Stretching zero-point energy of dichloroarsine

Consider the 3 bonds of dichloroarsine (SMILES Cl[AsH]Cl), leaving out all other motion: 1 and 2 are As–Cl (2.202 Å, a = 1.49 Å⁻¹); 3 is As–H (1.532 Å, a = 1.56 Å⁻¹). With Δrᵢ a bond's extension and aᵢ its Morse parameter, let xᵢ = aᵢΔrᵢ ∈ ℝ, pᵢ = −i∂/∂xᵢ and yᵢ = 1 − exp(−xᵢ). Wilson's kinetic matrix and B3LYP/def2-TZVPP force constants, rounded and without couplings under 0.4%, give symmetric matrices g and f. In cm⁻¹, H = p·gp + y·fy, with

p·gp = 1.57(p₁² + p₂²) + 41.3p₃² − 0.2p₁p₂ − 0.065(p₁p₃ + p₂p₃),
y·fy = 24600(y₁² + y₂²) + 27800y₃² + 4900y₁y₂ + 410(y₁y₃ + y₂y₃).

Bound its lowest eigenvalue E. All claims are about this model, not about experiment.

Bounds, including any figure marked "at least", are rounded outwards (lower ones down, upper ones up); within lower bounds, ε and d·η/2 are rounded up, and the bonds' energies down, while the full N is shrunk slightly. The percentages below come from the printed numbers.

Uncoupled, each bond would be a Morse oscillator with energy √(gᵢᵢfᵢᵢ) − gᵢᵢ/4, in all 2·196.132 + 1061.188 = 1453.452. Since |2gᵢⱼpᵢpⱼ| ≤ ε(gᵢᵢpᵢ² + gⱼⱼpⱼ²) for ε = |gᵢⱼ|/√(gᵢᵢgⱼⱼ), and likewise for f, paying for the cross terms leaves the shares (0.931, 0.931, 0.99) of the gᵢᵢ and (0.892, 0.892, 0.984) of the fᵢᵢ. So E ≥ 2·178.72 + 1047.35 = 1404.79, and with one quantum in bond 1 the next level is at least 1760.05.

Completing a square with any vector field F(x) gives p·gp ≥ div F − F·g⁻¹F. Take F = N(y − η) for a matrix N with diagonal d, so that div F = Σdᵢ(1 − yᵢ), and put η = f⁻¹d/2. What remains is a quadratic form, and

E ≥ tr N − d·η/2 whenever f − Nᵀg⁻¹N ⪰ 0.

For N = diag(192.3, 192.3, 1071.3) that matrix has the pivots 950, 13.4, 0.605, and E ≥ 1455.9 − 10.95. The choice N = √(gf) makes the matrix vanish. Its trace is half the sum of the harmonic frequencies 384.7, 398.8, 2143.0, which before their rounding is at least 1463.2271. It has d = (195.86, 195.86, 1071.51) and η = (0.00347, 0.00347, 0.0192), whose unrounded values give d·η/2 ≤ 10.9781. A rounded version that passes the test exactly is N = [195.85, 3.53, −0.47; 3.53, 195.85, −0.47; 5.97, 5.97, 1071.49], which gives 1452.212.

From above, take the product of exp(−bᵢ(1 − mᵢ)xᵢ + bᵢyᵢ), with b = (125.2, 125.2, 25.94) and means ⟨y⟩ = m = (0.00349, 0.00349, 0.0192). Its energy is 721.25 (kinetic) + 721.36 (variances) + 10.96 (m·fm). Ritz's method multiplies it by polynomials in y. Each distance below is to the best opposite bound, 1452.251096 or 1452.251101, relative to the anharmonic correction 10.9781.

method | bound | distance | time
N diagonal | ≥ 1444.95 | 67% | 20 ms
N full (9 entries) | ≥ 1452.2490 | 0.019% | 5 ms
degree 0 (1 function) | ≤ 1453.6 | 12% | 20 ms
degree 2 (10 functions) | ≤ 1452.2597 | 0.078% | 20 ms
degree 4 (35 functions) | ≤ 1452.251171 | 0.00068% | 20 ms
degree 6 (84 functions) | ≤ 1452.251101 | 4.6×10⁻⁵% | 20 ms

Temple's inequality, with the variance 0.001104 at degree 6 and the next level's bound 1760.05, gives E ≥ 1452.251096. That beats the full N. So 1452.251096 ≤ E ≤ 1452.251101 for dichloroarsine, and the uncoupled value is too high by at least 1.2.

Forcing some entries of N to zero, and maximizing its trace again, shows what the 2 kinds of pair with the largest |NᵢⱼNⱼᵢ| are worth; the loss is the fall in the lower bound. Couplings are relative to the geometric mean of the diagonal, and the correlation of the y's is the Ritz state's.

pairs | bonds | in g | in f | correlation | loss
(1,2) | As–Cl, As–Cl | −0.064 | 0.100 | −0.082 | 7.0
(1,3) (2,3) | As–Cl, As–H | −0.004 | 0.008 | −0.004 | 2.2

For other masses, recalculate the full N, and the Ritz value at degree 6 with b and m adapted to the new g. A deuteron on bond 3 makes g₃₃ = 20.96 and 1149.1400 ≤ E ≤ 1149.1421.

Gaps and ratios use the printed bounds unless stated. Intermediate decimals and uncertified values are each rounded from full precision. The final lower bound is from Temple's inequality. The rounded N that is printed proves less.